Ising model on the lattice of corner-sharing octahedra, with J₁, J₂, J₂′, J₃, J₄′ and h

The infinite lattice of corner-sharing octahedra consists of the integer points (x, y, z) with exactly one odd coordinate, with metric R² = x² + y² + z². Each site has a spin σ = ±1, and H = Σ J σᵢσⱼ − Σ h σᵢ, counting each pair once, with couplings labelled by symmetry class.

class | R² | example | pairs per site
1 | 2 | (1,0,0) to (0,1,0) | 4
2 | 4 | (0,1,0) to (2,1,0), ends share 2 class-1 neighbours | 2
2′ | 4 | (−1,0,0) to (1,0,0), ends share 4 class-1 neighbours | 1
3 | 6 | (2,1,0) to (0,0,1) | 8
4′ | 8 | (0,0,1) to (2,2,1), no site at its midpoint | 2

Bound the ground-state energy per site, E₀, for (J₁, J₂, J₂′, J₃, J₄′, h) = (4, 1, 2, −1, 1, 22), (20, 15, −16, 7, 9, 67) and (5, 1, 2, 1, 1, 45).

With spatial averages M = ⟨σ⟩ and C = ⟨σᵢσⱼ⟩, the energy per site is E = 4J₁C₁ + 2J₂C₂ + J₂′C₂′ + 8J₃C₃ + 2J₄′C₄′ − hM. An inequality that holds in every state of a small cluster can be averaged over all the cluster's symmetry images. That makes it a linear constraint on these moments in any configuration, periodic or not. Below, a, b, c, … are the values on a cluster's sites, in order, and brackets give the classes of their pairs. Each step adds a constraint that the last optimum violates, and minimizes E again. The steps were picked from a wider search, with the final certificate known.

For (4, 1, 2, −1, 1, 22), E = −22M + 16C₁ + 2C₂ + 2C₂′ − 8C₃ + 2C₄′. Term by term, E ≥ −52 at the moments (M, C₁, C₂, C₂′, C₃, C₄′) = (1, −1, −1, −1, 1, −1).
On the pair a (1,0,0), b (0,1,0) [in class 1], L₁ = ⟨(1−a)(1−b)⟩ = 1 − 2M + C₁ ≥ 0. It was −2 at the last optimum; now linear programming gives E ≥ −30 at (0, −1, −1, −1, 1, −1).
On the triangle a (2,1,0), b (1,2,0), c (0,0,1) [ab in class 1; ac, bc in 3], ⟨(a+b−c)²⟩ = 3 + 2C₁ − 4C₃ ≥ 1, as the sum is odd, so L₂ = 1 + C₁ − 2C₃ ≥ 0. It was −2; now E ≥ −22 at (0, −1, −1, −1, 0, −1).
On (1,0,0), (1,2,0), (1,0,2) [ab, ac in 2; bc in 4′], (a+b+c)² ≥ 1 gives L₃ = 1 + 2C₂ + C₄′ ≥ 0. It was −2; now E ≥ −20 at (0, −1, 0, −1, 0, −1).
On (1,0,0), (0,1,0), (0,0,1) [all pairs in class 1], (a+b+c)² ≥ 1 gives L₄ = 1 + 3C₁ ≥ 0. It was −2; now E ≥ −58/3 at (1/3, −1/3, 0, −1, 1/3, −1).
On (−1,0,0), (1,0,0) [in class 2′], L₅ = ⟨(1−a)(1−b)⟩ = 1 − 2M + C₂′ ≥ 0. It was −2/3; now E ≥ −18 at (1/3, −1/3, 0, −1/3, 1/3, −1).
On (0,0,1), (2,2,1) [in class 4′], L₆ = ⟨(1−a)(1−b)⟩ = 1 − 2M + C₄′ ≥ 0. It was −2/3; now E ≥ −52/3 at (1/3, −1/3, −1/3, −1/3, 1/3, −1/3).
On the square a (1,0,0), b (0,1,0), c (2,1,0), d (1,2,0) [ab, ac, bd, cd in 1; ad, bc in 2], ⟨(a+b+c+d−1)²⟩ = 5 − 8M + 8C₁ + 4C₂ ≥ 1, so L₇ = 1 − 2M + 2C₁ + C₂ ≥ 0. It was −2/3; now E ≥ −16 at (1/3, −1/3, 1/3, −1/3, 1/3, −1/3).
On the regular octahedron a (0,0,−1), b (0,−1,0), c (−1,0,0), d (1,0,0), e (0,1,0), f (0,0,1) [ab, ac, ad, ae, bc, bd, bf, ce, cf, de, df, ef in 1; af, be, cd in 2′], ⟨(a+b+c+d+e+f−3)²⟩ = 15 − 36M + 24C₁ + 6C₂′ ≥ 1, so L₈ = 7 − 18M + 12C₁ + 3C₂′ ≥ 0. It was −4; now E ≥ −14 at (2/3, 1/3, −1/3, 1/3, 2/3, 1/3).
On (0,1,0), (2,1,0) [in class 2], L₉ = ⟨(1−a)(1−b)⟩ = 1 − 2M + C₂ ≥ 0. It was −2/3; now E ≥ −41/3 at (1/2, 0, 0, 2/3, 1/2, 0).
The certificate is E + 41/3 = L₁ + 4L₂ + 2L₆ + (3/2)L₇ + (2/3)L₈ + (1/2)L₉, in which no term is negative. From above, a search of periodic cells suggests σ = −1 only at (0,0,−1), (2,1,0), (0,3,0), (0,0,1), (1,2,2), (3,2,2), with periods (4,0,0), (2,4,0), (2,0,4) (24-site cell). Per cell 48 of 96, 24 of 48, 4 of 24, 48 of 192 and 24 of 48 pairs are antiparallel, which matches the optimum, so E₀ = −41/3.
Relative to the ordering energy (a uniformly random configuration’s energy minus this one’s), 41/3, the gap went 280%, 120%, 61%, 46%, 41%, 32%, 27%, 17%, 2.4%, 0, and dropping one constraint reopens it to 0.81% (L₁), 37% (L₂), 15% (L₆), 7.3% (L₇), 17% (L₈) or 2.4% (L₉). For general couplings the multipliers are (h − 4J₂ − 6J₂′ − 4J₄′)/2 on L₁, −4J₃ on L₂, 2J₄′ on L₆, (8J₁ + 4J₂ − 2J₂′ + 8J₃ + 4J₄′ − h)/4 on L₇, J₂′/3 on L₈ and (4J₂ + 2J₂′ + h − 8J₁ − 8J₃ − 4J₄′)/4 on L₉. Varying J₄′ alone, the proof holds for 0 ≤ J₄′ ≤ 3/2. Above 3/2 the structure is beaten by σ = −1 only where 2x + z ≡ 0 mod 4 (6-site cell), with moments (1/3, −1/3, 1/3, 1, 1/3, −1/3).

For (20, 15, −16, 7, 9, 67), E = −67M + 80C₁ + 30C₂ − 16C₂′ + 56C₃ + 18C₄′. With L₁ to L₉, E ≥ −1111/9 at (1/9, −1/3, −1/9, 1, −1, −7/9).
On (1,2,0), (0,0,1), (2,1,2) [all pairs in class 3], (a+b+c)² ≥ 1 gives L₁₀ = 1 + 3C₃ ≥ 0. It was −2; now E ≥ −775/9 at (1/9, −1/3, −1/9, 1, −1/3, −7/9).
On the octahedron a (1,0,0), b (0,1,0), c (0,0,1), d (2,2,1), e (2,1,2), f (1,2,2) [ab, ac, bc, de, df, ef in 1; ad, ae, bd, bf, ce, cf in 3; af, be, cd in 4′], ⟨(a+b+c+d+e+f−1)²⟩ = 7 − 12M + 12C₁ + 12C₃ + 6C₄′ ≥ 1, so L₁₁ = 1 − 2M + 2C₁ + 2C₃ + C₄′ ≥ 0. It was −4/3; now E ≥ −617/9 at (−1/9, −1/3, −5/9, 1, −1/3, 1/9).
On a (1,0,0), b (0,1,0), c (2,1,0), d (1,2,0), e (0,0,1), f (2,0,1), g (0,2,1), k (2,2,1) [ab, ac, ae, af, bd, be, bg, cd, cf, ck, dg, dk in 1; ad, bc, ef, eg, fk, gk in 2; ag, ak, bf, bk, ce, cg, de, df in 3; ek, fg in 4′], ⟨(a+b+c+d+e+f+g+k−1)²⟩ = 9 − 16M + 24C₁ + 12C₂ + 16C₃ + 4C₄′ ≥ 1, so L₁₂ = 2 − 4M + 6C₁ + 3C₂ + 4C₃ + C₄′ ≥ 0. It was −22/9; now E ≥ −149/3 at (5/9, 1/9, 1/9, 1, −1/3, 5/9).
On a (1,0,0), b (0,1,0), c (2,1,0), d (1,2,0), e (0,0,1), f (2,0,1), g (0,2,1), k (1,0,2), l (0,1,2) [ab, ac, ae, af, bd, be, bg, cd, cf, dg, ek, el, fk, gl, kl in 1; ad, ak, bc, bl, ef, eg in 2; ag, al, bf, bk, ce, cg, ck, de, df, dl, fl, gk in 3; cl, dk, fg in 4′], ⟨(a+b+c+d+e+f+g+k+l−2)²⟩ = 13 − 36M + 30C₁ + 12C₂ + 24C₃ + 6C₄′ ≥ 1, so L₁₃ = 2 − 6M + 5C₁ + 2C₂ + 4C₃ + C₄′ ≥ 0. It was −4/3; now E ≥ −283/6 at (1/6, −1/3, 0, 1, 1/3, −2/3).
The certificate is E + 283/6 = (11/8)L₂ + (5/12)L₄ + (53/8)L₁₁ + (29/4)L₁₂ + (33/8)L₁₃ + 16(1 − C₂′). Take σ = −1 only at (0,1,0), (0,3,0), (0,0,1), (1,2,2), (0,0,3), with periods (2,0,0), (0,4,0), (0,0,4) (12-site cell). Per cell 32 of 48, 12 of 24, 0 of 12, 32 of 96 and 20 of 24 pairs are antiparallel, which matches the optimum, so E₀ = −283/6.
Relative to the ordering energy, 283/6, the gap went 162%, 83%, 45%, 5.3%, 0, and dropping one constraint reopens it to 1.1% (L₄), 11% (L₁₁), 17% (L₁₂) or 5.3% (L₁₃). Dropping just L₂ costs nothing. As C₂ = (1/4)L₂ − (1/2)L₄ − (1/4)L₁₁ + (1/2)L₁₂ − (1/4)L₁₃, any configuration within ε of E₀ has −(6/5)ε ≤ C₂ ≤ (2/11)ε.

For (5, 1, 2, 1, 1, 45), E = −45M + 20C₁ + 2C₂ + 2C₂′ + 8C₃ + 2C₄′. With L₁ to L₁₃, E ≥ −353/15 at (11/15, 7/15, 7/15, 7/15, −1/3, 7/15).
On (2,1,0), (0,0,1) [in class 3], L₁₄ = ⟨(1−a)(1−b)⟩ = 1 − 2M + C₃ ≥ 0. It was −4/5; now E ≥ −61/3 at (5/9, 1/9, 1/9, 5/9, 1/9, 1/9).
On a (1,0,0), b (0,1,0), c (2,1,0), d (1,2,0), e (0,0,1), f (2,2,1) [ab, ac, ae, bd, be, cd, cf, df in 1; ad, bc in 2; af, bf, ce, de in 3; ef in 4′], ⟨(a+b+c+d+e+f−3)²⟩ = 15 − 36M + 16C₁ + 4C₂ + 8C₃ + 2C₄′ ≥ 1, so L₁₅ = 7 − 18M + 8C₁ + 2C₂ + 4C₃ + C₄′ ≥ 0. It was −4/3; now E ≥ −115/6 at (1/2, 0, 1, 2/3, 0, 0).
On the sites of L₁₁, ⟨(a+b+c+d+e+f−3)²⟩ = 15 − 36M + 12C₁ + 12C₃ + 6C₄′ ≥ 1, so L₁₆ = 7 − 18M + 6C₁ + 6C₃ + 3C₄′ ≥ 0. It was −2; now E ≥ −56/3 at (2/3, 1/3, 1/3, 1/3, 1/3, 1/3).
On a (1,0,0), b (0,1,0), c (2,1,0), d (1,2,0), e (0,0,1), f (2,0,1), g (2,2,1), k (1,0,2), l (0,1,2), m (1,2,2) [ab, ac, ae, af, bd, be, cd, cf, cg, dg, ek, el, fk, gm, kl, lm in 1; ad, ak, bc, bl, dm, ef, fg, km in 2; ag, al, bf, bg, bk, bm, ce, ck, cm, de, df, dl, em, fl, fm, gk, gl in 3; am, cl, dk, eg in 4′], ⟨(a+b+c+d+e+f+g+k+l+m−5)²⟩ = 35 − 100M + 32C₁ + 16C₂ + 34C₃ + 8C₄′ ≥ 1, so L₁₇ = 17 − 50M + 16C₁ + 8C₂ + 17C₃ + 4C₄′ ≥ 0. It was −4/3; now E ≥ −37/2 at (1/2, 0, 2/3, 2/3, 0, 2/3).
The certificate is E + 37/2 = 4L₁ + (2/3)L₈ + (15/8)L₁₄ + (1/2)L₁₅ + (1/3)L₁₆ + (1/8)L₁₇. Take σ = −1 only at (0,1,0), (0,3,0), (0,1,2), with periods (2,2,2), (2,−2,2), (−2,2,2) (12-site cell). Per cell 24 of 48, 4 of 24, 2 of 12, 48 of 96 and 4 of 24 pairs are antiparallel, which matches the optimum, so E₀ = −37/2.
Relative to the ordering energy, 37/2, the gap went 27%, 9.9%, 3.6%, 0.90%, 0, and dropping one constraint reopens it to 3.9% (L₁), 14% (L₈), 2.3% (L₁₄), 0.68% (L₁₅), 3.6% (L₁₆) or 0.90% (L₁₇). The simpler choice of σ = −1 only where z ≡ 1 mod 2 (3-site cell) has moments (1/3, −1/3, 1, 1, −1/3, 1), so the certificate's nonzero term is L₁₇ = 4/3, and it lies (1/8)·(4/3) = 1/6 above the lower bound.

The searches whose results were kept took 0.9 s.